Binary alloy on the body-centred tetragonal lattice, with V₁, V₂, V₃ and V₅

The infinite body-centred tetragonal lattice consists of the integer points (x, y, z) with all three coordinates even or all odd, with metric R² = x² + y² + 3z². Each site has an occupation n = 0 or 1, and H = Σ V nᵢnⱼ, counting each pair once, with couplings labelled by symmetry class. A solute atom has n = 1, and a host atom n = 0.

class | R² | example | pairs per site
1 | 4 | (0,0,0) to (2,0,0) | 2
2 | 5 | (0,0,0) to (1,1,1) | 4
3 | 8 | (0,0,0) to (2,2,0) | 2
5 | 13 | (0,0,0) to (3,1,1) | 8

Bound the least energy per site E₀ at each concentration θ from 0 to 1/2, for (V₁, V₂, V₃, V₅) = (6, −6, 3, 4), (3, 3, −2, −1), (6, 3, 2, −1), (5, 2, 3, −2), (12, 2, 1, 2) and (5, 5, 1, 3).

With spatial averages θ = ⟨n⟩ and P = ⟨nᵢnⱼ⟩, the energy per site is E = 2V₁P₁ + 4V₂P₂ + 2V₃P₃ + 8V₅P₅. An inequality that holds in every state of a small cluster can be averaged over all the cluster's symmetry images. That makes it a linear constraint on these moments in any configuration, periodic or not. Below, a, b, c, … are the values on a cluster's sites, in order, and brackets give the classes of their pairs. Coexisting domains of two structures attain the chord between their points (θ, E). Kanamori's method proves a chord to be E₀ by writing E minus the chord as a sum of nonnegative terms.

For (6, −6, 3, 4), E = 12P₁ − 24P₂ + 6P₃ + 32P₅. A search of periodic cells suggests these structures, with moments (θ, P₁, P₂, P₃, P₅):
I: the pure host; (0, 0, 0, 0, 0); E = 0
II: solute atoms only where x − y ≡ 0 mod 3 (3-site cell, space group Fmmm); (1/3, 0, 1/6, 1/6, 0); E = −3
III: solute atoms only where x − y ≡ 0, 2 mod 8 (4-site cell, space group Cmme); (1/2, 1/4, 3/8, 1/4, 1/8); E = −1/2

On the tetrahedron a (0,0,0), b (0,2,0), c (1,1,1), d (3,1,1) [ab, cd in class 1; ac, bc in 2; ad, bd in 5], the integer N = a+b−c+d has ⟨N⟩ = 2θ and ⟨N²⟩ = 4θ − 4P₂ + 4P₅, so N(N−1) ≥ 0 gives L₁ = θ − 2P₂ + 2P₅ ≥ 0.
On the tetrahedron a (0,0,0), b (2,0,0), c (0,2,0), d (1,1,1) [ab, ac in 1; ad, bd, cd in 2; bc in 3], N = a+b+c−d has ⟨N⟩ = 2θ and ⟨N²⟩ = 4θ + 4P₁ − 6P₂ + 2P₃, so N(N−1) ≥ 0 gives L₂ = θ + 2P₁ − 3P₂ + P₃ ≥ 0.
Chord I–II is exact, as E + 9θ = 3L₁ + 6L₂ + 26P₅ ≥ 0.
On a (0,0,0), b (2,0,0), c (0,2,0), d (2,2,0), e (1,1,1) [ab, ac, bd, cd in 1; ae, be, ce, de in 2; ad, bc in 3], N = a+b+c+d−e has ⟨N⟩ = 3θ and ⟨N²⟩ = 5θ + 8P₁ − 8P₂ + 4P₃, so (N−1)(N−2) ≥ 0 gives L₃ = 1 − 2θ + 4P₁ − 4P₂ + 2P₃ ≥ 0.
On (0,0,0), (4,2,0), (1,1,1) [ac in 2; bc in 5; ab in a further class 7, with R² = 20], (b+c−a)(b+c−a−1) ≥ 0 gives θ − P₂ + P₅ − P₇ ≥ 0. On the tetrahedron a (0,0,0), b (4,2,0), c (3,−1,1), d (1,3,1) [ac, ad, bc, bd in 5; ab, cd in 7], N = a+b+c+d has ⟨N⟩ = 4θ and ⟨N²⟩ = 4θ + 8P₅ + 4P₇, so (N−1)(N−2) ≥ 0 gives 1 − 4θ + 4P₅ + 2P₇ ≥ 0. Adding these two with weights 2 and 1 cancels P₇ and leaves L₄ = 1 − 2θ − 2P₂ + 6P₅ ≥ 0.
Chord II–III is exact, as E − (15θ − 8) = L₁ + 3L₃ + 5L₄ ≥ 0.

The formation energies E − 26θ are −35/3 (II) and −27/2 (III). A linear program at fixed θ also bounds E₀, starting from the range that the one-site moment leaves each term alone (Fréchet's inequalities). The table gives its bound at the θ of II and III as larger clusters are admitted, and the worst gap there, relative to the 7 by which III beats a random arrangement with the same θ, which has E = 13/2.

θ | 1/3 | 1/2 | gap
each term alone (Fréchet) | −8 | −12 | 164%
plus L on ≤ 4 sites | −3 | −20/9 | 25%
plus L on ≤ 5 sites | −3 | −1/2 | 0

For (3, 3, −2, −1), E = 6P₁ + 12P₂ − 4P₃ − 8P₅. The candidates are:
I: θ = 0, E = 0
IV: solute atoms only where 3x − y ≡ 0 mod 8 (4-site cell, space group Immm); (1/4, 0, 0, 1/8, 1/8); E = −3/2
V: solute atoms only where x − y ≡ 0 mod 4 (2-site cell, space group Cmmm); (1/2, 0, 1/4, 1/2, 1/4); E = −1

On (−2,0,0), (0,2,0), (1,1,1) [bc in 2; ab in 3; ac in 5], (b+c−a)(b+c−a−1) ≥ 0 gives L₅ = θ + P₂ − P₃ − P₅ ≥ 0.
On (0,0,0), (0,2,0), (3,1,1) [ab in 1; ac, bc in 5], (a+b−c)(a+b−c−1) ≥ 0 gives L₆ = θ + P₁ − 2P₅ ≥ 0.
Chord I–IV is exact, as E + 6θ = 4L₅ + 2L₆ + 4P₁ + 8P₂ ≥ 0.
On the tetrahedron a (0,0,0), b (2,0,0), c (1,−1,1), d (1,1,1) [ab, cd in 1; ac, ad, bc, bd in 2], N = a+b+c+d has ⟨N⟩ = 4θ and ⟨N²⟩ = 4θ + 4P₁ + 8P₂, so (N−1)(N−2) ≥ 0 gives L₇ = 1 − 4θ + 2P₁ + 4P₂ ≥ 0.
Chord IV–V is exact, as E − (2θ − 2) = 4L₅ + 2L₆ + 2L₇ ≥ 0.
The formation energies E − 6θ are −3 (IV) and −4 (V). At θ = 1/2 the linear program's bound, with Fréchet's inequalities always kept, drops from −1 to −3 without L₅, −9/5 without L₆ and −3 without L₇. No other single L matters there.

For (6, 3, 2, −1), E = 12P₁ + 12P₂ + 4P₃ − 8P₅. The candidates are:
I: θ = 0, E = 0
VI: solute atoms only where 2x + y ≡ 0 mod 5 (5-site cell, space group I4/m); (1/5, 0, 0, 0, 1/10); E = −4/5
IV: θ = 1/4, E = −1/2
VII: solute atoms only where 2x + y ≡ 0, 1 mod 5 (5-site cell, space group C2/m); (2/5, 1/10, 1/10, 1/10, 1/4); E = 4/5
VIII: solute atoms only where 3x − y ≡ 0, 2 mod 8 (4-site cell, space group Imma); (1/2, 1/4, 1/8, 1/4, 3/8); E = 5/2

Chord I–VI is exact, as E + 4θ = 4L₆ + 8P₁ + 12P₂ + 4P₃ ≥ 0.
On the sites of L₃, N = a+b+c+d+e has ⟨N⟩ = 5θ and ⟨N²⟩ = 5θ + 8P₁ + 8P₂ + 4P₃, so (N−1)(N−2) ≥ 0 gives L₈ = 1 − 5θ + 4P₁ + 4P₂ + 2P₃ ≥ 0.
Chord VI–IV is exact, as E − (6θ − 2) = 4L₆ + 2L₈ + 4P₂ ≥ 0.
On a (0,0,0), b (2,0,0), c (0,2,0), d (2,2,0), e (−1,−1,1), f (1,−1,1), g (−1,1,1), k (1,1,1), add these lines, whose means follow the arrows:
  −(a + k) → −2θ
  bd + cd + ef + eg → 4P₁
  ae + af + ag + ak + bk + ck + dk → 7P₂
  bc + fg → 2P₃
  −(be + bg + ce + cf + df + dg) → −6P₅
Over 2⁸ states the least sum is −1, so L₉ = 1 − 2θ + 4P₁ + 7P₂ + 2P₃ − 6P₅ ≥ 0.
Chord IV–VII is exact, as E − ((26/3)θ − 8/3) = (8/3)L₆ + (2/3)L₇ + (14/9)L₈ + (4/9)L₉ ≥ 0.
On (0,0,0), (3,1,1), (1,3,1) [bc in 3; ab, ac in 5], (b+c−a)(b+c−a−1) ≥ 0 gives L₁₀ = θ + P₃ − 2P₅ ≥ 0.
On the sites of L₃, N = a+b+c+d+e has ⟨N⟩ = 5θ and ⟨N²⟩ = 5θ + 8P₁ + 8P₂ + 4P₃, so (N−2)(N−3) ≥ 0 gives L₁₁ = 3 − 10θ + 4P₁ + 4P₂ + 2P₃ ≥ 0.
Chord VII–VIII is exact, as E − (17θ − 6) = 3L₆ + (3/2)L₇ + L₁₀ + (3/2)L₁₁ ≥ 0.
The formation energies E − 20θ are −24/5 (VI), −11/2 (IV), −36/5 (VII) and −15/2 (VIII). At θ = 1/2 the linear program's bound drops from 5/2 to 2 without L₆, 22/9 without L₁₀ and 7/4 without L₁₁. No other single L matters there.

For (5, 2, 3, −2), E = 10P₁ + 8P₂ + 6P₃ − 16P₅. The candidates are:
I: θ = 0, E = 0
VI: θ = 1/5, E = −8/5
VII: θ = 2/5, E = −8/5
VIII: θ = 1/2, E = −1

Chord I–VI is exact, as E + 8θ = 8L₆ + 2P₁ + 8P₂ + 6P₃ ≥ 0.
Chord VI–VII is exact, as E + 8/5 = (18/5)L₆ + (16/15)L₈ + (8/15)L₉ + (14/5)L₁₀ ≥ 0.
Chord VII–VIII is exact, as E − (6θ − 4) = 4L₆ + L₇ + 4L₁₀ + L₁₁ ≥ 0.
The formation energies E − 8θ are −16/5 (VI), −24/5 (VII) and −5 (VIII). At θ = 1/2 the linear program's bound drops from −1 to −11/6 without L₆, −2 without L₁₀ and −3/2 without L₁₁. No other single L matters there.

For (12, 2, 1, 2), E = 24P₁ + 8P₂ + 2P₃ + 16P₅. The candidates are:
I: θ = 0, E = 0
IX: solute atoms only at (0,0,0), with periods (4,0,0), (0,4,0), (2,2,2) (8-site cell, space group I4/mmm); (1/8, 0, 0, 0, 0); E = 0
X: solute atoms only where x + y + z ≡ 0 mod 4 (4-site cell, space group I4/mmm); (1/4, 0, 0, 1/4, 0); E = 1/2
II: θ = 1/3, E = 5/3
V: θ = 1/2, E = 7

Chord I–IX is exact, as E = 24P₁ + 8P₂ + 2P₃ + 16P₅ ≥ 0.
On a (0,−2,0), b (2,−2,0), c (0,0,0), d (2,0,0), e (0,2,0), f (2,2,0), g (−1,−1,1), k (1,−1,1), l (3,−1,1), m (−1,1,1), o (1,1,1), p (3,1,1), add:
  −(a + b + e + f + g + l + m + p) − 2(c + d + k + o) → −16θ
  2(cd + ko) + ab + ac + bd + ce + df + ef + gk + gm + kl + lp + mo + op → 16P₁
  2(ck + co + dk + do) + ag + ak + bk + bl + cg + cm + dl + dp + em + eo + fo + fp → 20P₂
  ad + bc + cf + de + go + km + kp + lo → 8P₃
  al + am + ao + bg + bo + bp + cl + cp + dg + dm + eg + ek + ep + fk + fl + fm → 16P₅
Over 2¹² states the least sum is −2, so L₁₂ = 1 − 8θ + 8P₁ + 10P₂ + 4P₃ + 8P₅ ≥ 0.
Chord IX–X is exact, as E − (4θ − 1/2) = (1/2)L₁₂ + 20P₁ + 3P₂ + 12P₅ ≥ 0.
On the sites of L₁, N = a+b+c+d has ⟨N⟩ = 4θ and ⟨N²⟩ = 4θ + 4P₁ + 4P₂ + 4P₅, so (N−1)(N−2) ≥ 0 gives L₁₃ = 1 − 4θ + 2P₁ + 2P₂ + 2P₅ ≥ 0.
On a (−2,0,0), b (0,0,0), c (0,2,0), d (1,−1,1), e (1,1,1) [ab, bc, de in 1; bd, be, ce in 2; ac in 3; ad, ae, cd in 5], N = a+b+c+d+e has ⟨N⟩ = 5θ and ⟨N²⟩ = 5θ + 6P₁ + 6P₂ + 2P₃ + 6P₅, so (N−1)(N−2) ≥ 0 gives L₁₄ = 1 − 5θ + 3P₁ + 3P₂ + P₃ + 3P₅ ≥ 0.
Chord X–II is exact, as E − (14θ − 3) = L₁₃ + 2L₁₄ + 16P₁ + 8P₅ ≥ 0.
On (0,0,0), (2,0,0), (1,1,1) [ab in 1; ac, bc in 2], (a+b−c)(a+b−c−1) ≥ 0 gives L₁₅ = θ + P₁ − 2P₂ ≥ 0.
Chord II–V is exact, as E − (32θ − 9) = L₃ + 8L₁₃ + 2L₁₅ + 2P₁ ≥ 0.
The formation energies E − 50θ are −25/4 (IX), −12 (X), −15 (II) and −18 (V). At θ = 1/2 the linear program's bound drops from 7 to 34/5 without L₃ and 13/3 without L₁₃. No other single L matters there.

For (5, 5, 1, 3), E = 10P₁ + 20P₂ + 2P₃ + 24P₅. The candidates are:
I: θ = 0, E = 0
IX: θ = 1/8, E = 0
X: θ = 1/4, E = 1/2
XI: solute atoms only at (0,0,0), (2,0,0), (0,2,0), with periods (4,0,0), (0,4,0), (2,2,2) (8-site cell, space group I4/mmm); (3/8, 1/4, 0, 1/4, 0); E = 3
XII: solute atoms only where x ≡ 0 mod 2 (2-site cell, space group P4/mmm); (1/2, 1/2, 0, 1/2, 0); E = 6

Chord I–IX is exact, as E = 10P₁ + 20P₂ + 2P₃ + 24P₅ ≥ 0.
Chord IX–X is exact, as E − (4θ − 1/2) = (1/2)L₁₂ + 6P₁ + 15P₂ + 20P₅ ≥ 0.
On the sites of L₉, add:
  −4(d + e) − 5(b + c + f + g) − 6(a + k) → −40θ
  3(ab + ac + fk + gk) + 2(bd + cd + ef + eg) → 20P₁
  4(ae + ak + dk) + 3(af + ag + bk + ck) + 2(bf + cg) → 28P₂
  2(ad + bc + ek + fg) → 8P₃
  3(be + bg + ce + cf + df + dg) → 18P₅
Over 2⁸ states the least sum is −8, so L₁₆ = 4 − 20θ + 10P₁ + 14P₂ + 4P₃ + 9P₅ ≥ 0.
Chord X–XI is exact, as E − (20θ − 9/2) = (5/2)L₇ + (1/2)L₁₆ + 3P₂ + (39/2)P₅ ≥ 0.
On the tetrahedron a (0,0,0), b (2,0,0), c (−1,1,1), d (1,3,1) [ab in 1; ac in 2; cd in 3; ad, bc, bd in 5], N = a+b+c+d has ⟨N⟩ = 4θ and ⟨N²⟩ = 4θ + 2P₁ + 2P₂ + 2P₃ + 6P₅, so (N−1)(N−2) ≥ 0 gives L₁₇ = 1 − 4θ + P₁ + P₂ + P₃ + 3P₅ ≥ 0.
Chord XI–XII is exact, as E − (24θ − 6) = 4L₇ + 2L₁₇ + 2P₂ + 18P₅ ≥ 0.
The formation energies E − 56θ are −7 (IX), −27/2 (X), −18 (XI) and −22 (XII). At θ = 1/2 the linear program's bound drops from 6 to 11/2 without L₁₇. No other single L matters there.

The searches whose results were kept took 0.6 s, with candidate clusters and inequalities already listed.